Three lower bounds compared for a hindered plane rotor

(a) A plane rotor has H = −d²/dθ² + V with V = (1/2) cos θ − cos 2θ + (1/20) cos 3θ, on 2π-periodic functions and in units of its rotational constant. E₀ is its lowest energy among states odd in θ. Bound E₀ by a solvable potential, by a factorization and by Temple's inequality.
(b) As in (a), with V = (1/2) cos θ − cos 2θ + (1/2) cos 3θ.

Bounds are rounded outwards (lower ones down, upper ones up), and energy variances are rounded up. Gaps, percentages and ratios of misses come from the rounded numbers as printed.

(a) Writing ψ = f(θ) sin θ turns H into −∇² + V on f, where ∇²f = f″ + 2f′ cot θ, with weight sin²θ, and V gains the constant 1. With c = cos θ ∈ [−1, 1] and the constant 1 included, V = c³/5 − 2c² + 7c/20 + 2.

Without V, level n is n(n + 2). Since
  V + 11/20 = c³/5 − 2c² + 7c/20 + 51/20 = (c + 1)[(1 − c)(2 − c/5) + 11/20] ≥ 0
min–max gives E₀ ≥ −11/20.

For real W(θ), integrating ‖f′ + Wf‖² by parts gives H = A†A + U, with A = d/dθ + W and U = V + div W − W², where div W = W′ + 2W cot θ. As A†A ≥ 0, E₀ ≥ inf U, and a number lies under U if the difference can be written with no negative term. With W = ac sin θ, U = a²c⁴ + c³/5 + (−a² + 4a − 2)c² + 7c/20 + 2 − a, and inf U is largest near a = 0.658. For W = (3c/4) sin θ,
  div W = 3c² − 3/4 and W² = 9c²/16 − 9c⁴/16
  U = 9c⁴/16 + c³/5 + 7c²/16 + 7c/20 + 5/4
  U − 7/6 = 9c⁴/16 + c³/5 + 7c²/16 + 7c/20 + 1/12 = (147/400)(c + 10/21)² + (9/16)c²(c + 8/45)² + 47c²/900 ≥ 0
so E₀ ≥ 7/6 > 1.166.

Let E₁ be the next level in this sector. Without V, level n is n(n + 2). Since
  V + 11/20 = c³/5 − 2c² + 7c/20 + 51/20 = (c + 1)[(1 − c)(2 − c/5) + 11/20] ≥ 0
min–max gives E₁ ≥ 3 − 11/20 = 49/20 > 12/5. If E₁ ≥ ρ, then (H − E₀)(H − ρ) ≥ 0, so a state of mean energy η < ρ and variance σ² gives Temple's bounds η − σ²/(ρ − η) ≤ E₀ ≤ η.

For f = 1, (H − 2)f = c³/5 − 2c² + 7c/20. Averaging over the normalized measure, ⟨cⁿ⁺²⟩/⟨cⁿ⟩ = (n + 1)/(n + 4) and odd moments vanish, so ⟨c²⟩ = 1/4, ⟨c⁴⟩ = 1/8 and ⟨c⁶⟩ = 5/64. Then
  (f, (H − 2)f) = ⟨c³/5 − 2c² + 7c/20⟩ = −1/2
  ‖(H − 2)f‖² = ⟨c⁶/25 − 4c⁵/5 + 207c⁴/50 − 7c³/5 + 49c²/400⟩ = 1/320 + 207/400 + 49/1600 = 441/800
so η = 2 − 1/2 = 3/2 and σ² = 441/800 − (1/2)² = 241/800. Thus E₀ ≥ 3/2 − (241/800)/(12/5 − 3/2) = 839/720 > 1.165.

So 1.166 ≤ E₀ ≤ 1.500, a gap of 11% of the height above the bottom of the well (2.99). Numerically (uncertified) E₀ ≈ 1.4434. On the same scale the lower bounds −0.550, 1.166 and 1.165 miss it by 67%, 9.3% and 9.3%, and the upper by 1.9%.

(b) With c = cos θ ∈ [−1, 1] and the constant 1 included, V = 2c³ − 2c² − c + 2.

Without V, level n is n(n + 2). Since
  V + 1 = 2c³ − 2c² − c + 3 = (c + 1)[2(c − 1)² + 1] ≥ 0
min–max gives E₀ ≥ −1.

With W = (bc² + ac) sin θ, U = b²c⁶ + 2abc⁵ + (a² − b²)c⁴ + (−2ab + 5b + 2)c³ + (−a² + 4a − 2)c² − (2b + 1)c + 2 − a, and inf U is largest near a = 0.584 and b = −0.453. For W = (3c/5 − 9c²/20) sin θ,
  div W = −9c³/4 + 12c²/5 + 9c/10 − 3/5 and W² = −81c⁶/400 + 27c⁵/50 − 63c⁴/400 − 27c³/50 + 9c²/25
  U = 81c⁶/400 − 27c⁵/50 + 63c⁴/400 + 29c³/100 + c²/25 − c/10 + 7/5
  U − 69/50 = (c − 1/3)²[(c + 1/2)²[(1 − c)(81/200 − 81c/400) + 27/1600] + (6479/96000 − c/40)] + (363/8000)(c − 13/99)² ≥ 0
so E₀ ≥ 69/50 = 1.38.

Without V, level n is n(n + 2). Since
  V + 1 = 2c³ − 2c² − c + 3 = (c + 1)[2(c − 1)² + 1] ≥ 0
min–max gives E₁ ≥ 3 − 1 = 2.

For f = 1 + c²/3, (H − 1)f = 2c⁵/3 − 2c⁴/3 + 5c³/3 + c² − c + 1/3. Averaging over the normalized measure, ⟨cⁿ⁺²⟩/⟨cⁿ⟩ = (n + 1)/(n + 4) and odd moments vanish, so ⟨c²⟩ = 1/4, ⟨c⁴⟩ = 1/8, ⟨c⁶⟩ = 5/64, ⟨c⁸⟩ = 7/128 and ⟨c¹⁰⟩ = 21/512. Then
  ‖f‖² = ⟨c⁴/9 + 2c²/3 + 1⟩ = 1/72 + 1/6 + 1 = 85/72
  (f, (H − 1)f) = ⟨2c⁷/9 − 2c⁶/9 + 11c⁵/9 − c⁴/3 + 4c³/3 + 10c²/9 − c + 1/3⟩ = −5/288 − 1/24 + 5/18 + 1/3 = 53/96
  ‖(H − 1)f‖² = ⟨4c¹⁰/9 − 8c⁹/9 + 8c⁸/3 − 8c⁷/9 + c⁶/9 + 46c⁵/9 − 25c⁴/9 − 8c³/9 + 5c²/3 − 2c/3 + 1/9⟩ = 7/384 + 7/48 + 5/576 − 25/72 + 5/12 + 1/9 = 407/1152
so η = 1 + (53/96)/(85/72) = 499/340 and σ² = (407/1152)/(85/72) − (159/340)² < 0.0806. Thus E₀ ≥ 499/340 − 0.0806/(2 − 499/340) > 1.316.

So 1.380 ≤ E₀ ≤ 1.468, a gap of 2.5% of the height above the bottom of the well (3.46). Numerically (uncertified) E₀ ≈ 1.4616. On the same scale the lower bounds −1.000, 1.380 and 1.316 miss it by 71%, 2.4% and 4.2%, and the upper by 0.18%. Here the factorization comes 0.1456/0.0816 ≈ 1.8 times closer than Temple's inequality.